Exactly solvable pieces for the spin-5/2 Heisenberg model on a bond-depleted body-centred cubic lattice, J = (1, 1/2, −1/2, 1)

Spins 5/2 sit on an infinite body-centred cubic lattice with 1/4 of its bonds removed. Its 3D cell has three sites (A, B1, B2), and B2(1,1,0) is B2 shifted by (1,1,0) cells. Each cell's nine bonds form four symmetry classes:
class 1, J₁ = 1: A–B1, A–B2(1,1,0) (making three-site paths)
class 2, J₂ = 1/2: A–B1(1,0,0), A–B1(0,1,0), A–B2(1,0,0), A–B2(0,1,0) (making one-dimensional strands)
class 3, J₃ = −1/2: B1–B2(0,0,1) (making dimers)
class 4, J₄ = 1: A–B1(1,1,0), A–B2 (making three-site paths)
H = Σ J Sᵢ·Sⱼ counts each bond once, with ħ = 1. Bound the ground-state energy per site, e.

Decimal bounds are rounded outwards (lower ones down, upper ones up). Gaps and percentages come from the printed numbers.

Let cₖ be the mean of ⟨S·S⟩ over class k. The classes have 2/3, 4/3, 1/3 and 2/3 bonds per site, so e = (2/3)c₁ + (2/3)c₂ − (1/6)c₃ + (2/3)c₄. An operator inequality on a small piece, averaged over its symmetry copies, constrains c₁, c₂, c₃ and c₄ in any state. Minimizing e under such constraints gives a lower bound. A piece's sites are numbered as listed, and a sum of spins shares its letter with its quantum number.

Single bonds allow −35/4 ≤ c₁, c₂, c₃, c₄ ≤ 25/4, so e ≥ −445/24, with the optimum c = (−35/4, −35/4, 25/4, −35/4).

Stars.
(a) On the four-arm star {A, B1, B2, B1(1,1,0), B2(1,1,0)}, K = S₂+S₃+S₄+S₅ and T = S₁+K give S₁·K = (1/2)T(T+1) − (1/2)K(K+1) − 35/8, with minimum −55/2 at (K, T) = (10, 15/2) (next −25 at (9, 13/2), then −45/2 at (8, 11/2)). Its bonds 1–2, 1–5 (class 1) and 1–3, 1–4 (class 4) give 2c₁ + 2c₄ ≥ −55/2, which the last optimum's −35 violates.
(b) On the eight-arm star {A, B1, B2, B1(1,0,0), B1(0,1,0), B2(1,0,0), B2(0,1,0), B1(1,1,0), B2(1,1,0)}, K = S₂+…+S₉ and T = S₁+K give S₁·K = (1/2)T(T+1) − (1/2)K(K+1) − 35/8, with minimum −105/2 at (K, T) = (20, 35/2) (next −50 at (19, 33/2), then −95/2 at (18, 31/2)). Its bonds 1–2, 1–9 (class 1), 1–4, 1–5, 1–6, 1–7 (class 2) and 1–3, 1–8 (class 4) give 2c₁ + 4c₂ + 2c₄ ≥ −105/2, which the last optimum's −70 violates.
By c₃ ≤ 25/4, (a) and (b), e = (1/6)(−c₃) + (1/6)(2c₁ + 2c₄) + (1/6)(2c₁ + 4c₂ + 2c₄) ≥ −25/24 − 55/12 − 35/4 = −115/8, now at c = (−25/4, −25/4, 25/4, −15/2).

Complete multipartite pieces.
(c) On the complete bipartite graph of 2 + 3 sites {B1, B2, A, A(−1,0,0), A(−1,−1,0)}, K = S₁+S₂, L = S₃+S₄+S₅ and T = K+L give K·L = (1/2)T(T+1) − (1/2)L(L+1) − (1/2)K(K+1), with minimum −85/2 at (K, L, T) = (5, 15/2, 5/2) (next −39 at (5, 15/2, 7/2)). Its bonds 1–3, 2–5 (class 1), 1–4, 2–4 (class 2) and 1–5, 2–3 (class 4) give 2c₁ + 2c₂ + 2c₄ ≥ −85/2, which the last optimum's −40 satisfies.
They gain nothing, as c = (−25/4, −25/4, 25/4, −15/2) still satisfies all 9 inequalities kept for these pieces. The others aren't listed here.

Trial states give upper bounds.
Put B1 and B2 down and A up in every cell. Then 2 of 2, 4 of 4, 0 of 1 and 2 of 2 bonds are antiparallel, so c = (−25/4, −25/4, 25/4, −25/4) and e ≤ −325/24 < −13.5416.
On each antiparallel bond, with i up and j down, now apply exp(−2iθ SˣᵢSʸⱼ), and write s = sin θ, u = cos θ. These gates commute, and a partner of spin S shortens a site's mean spin by u^(2S). Summing 2S over a site's partners gives m = 40 (A) and 20 (B1, B2). With g = uᵐ⁻¹, a gated bond's ⟨S·S⟩ is multiplied by gᵢgⱼ + s(gᵢ + gⱼ), and any other's by u^(2S) for each partner that its ends don't share:
  c₁ = −(25/4)u⁵⁸ − (25/4)su¹⁹ − (25/4)su³⁹
  c₂ = −(25/4)u⁵⁸ − (25/4)su¹⁹ − (25/4)su³⁹
  c₃ = (25/4)u⁴⁰
  c₄ = −(25/4)u⁵⁸ − (25/4)su¹⁹ − (25/4)su³⁹
At s = 0.03, c ≈ (−6.45905, −6.45905, 6.13846, −6.45905) and e ≤ −13.9411.

Each row keeps the pieces above it, except in the last column. Gaps run from the exact fractions above to the −13.9411 of the gated state, relative to its magnitude.
pieces added | inequalities kept for these pieces (the strongest for each left side) | e ≥ | gap | e ≥ from these and single bonds
single bonds | 8 | −18.5417 | 33% | −18.5417
stars | 29 | −14.3750 | 3.1% | −14.3750
complete multipartite pieces | 9 | −14.3750 | 3.1% | −15.2084
The last column also rests on:
  for complete multipartite pieces, e = (1/6)(−c₃) + (1/3)(2c₁ + 2c₂ + 2c₄) ≥ −25/24 − 85/6 = −365/24
Of the inequalities kept in all rows together, 35 aren't printed above, as no bound in the table needs them.

So −14.3750 ≤ e ≤ −13.9411. The gated state leaves slack 0.1115 in c₃ ≤ 25/4, 1.6638 in (a) and 0.8276 in (b). Multiplied by 1/6, 1/6 and 1/6, that is 4%, 64% and 32% of the gap of 0.4339. With e ≤ −13.9411, the inequalities above force c₁ ≤ −3.698; −6.901 ≤ c₂ ≤ −5.599; c₃ ≥ 3.646; c₄ ≤ −3.698.

Varying J₂ alone also uses:
  2c₁ + 4c₂ ≥ −40, from equal weights on the six-arm star {A, B1, B1(1,0,0), B1(0,1,0), B2(1,0,0), B2(0,1,0), B2(1,1,0)}
  4c₂ + 2c₄ ≥ −40, from equal weights on the six-arm star {A, B2, B1(1,0,0), B1(0,1,0), B2(1,0,0), B2(0,1,0), B1(1,1,0)}
The bound is then a broken line:
J₂ | optimal c | e ≥
0 to 1 | (−15/2, −25/4, 25/4, −25/4) | −245/24 − (25/3)J₂
1 to 2 | (−25/4, −55/8, 25/4, −25/4) | −75/8 − (55/6)J₂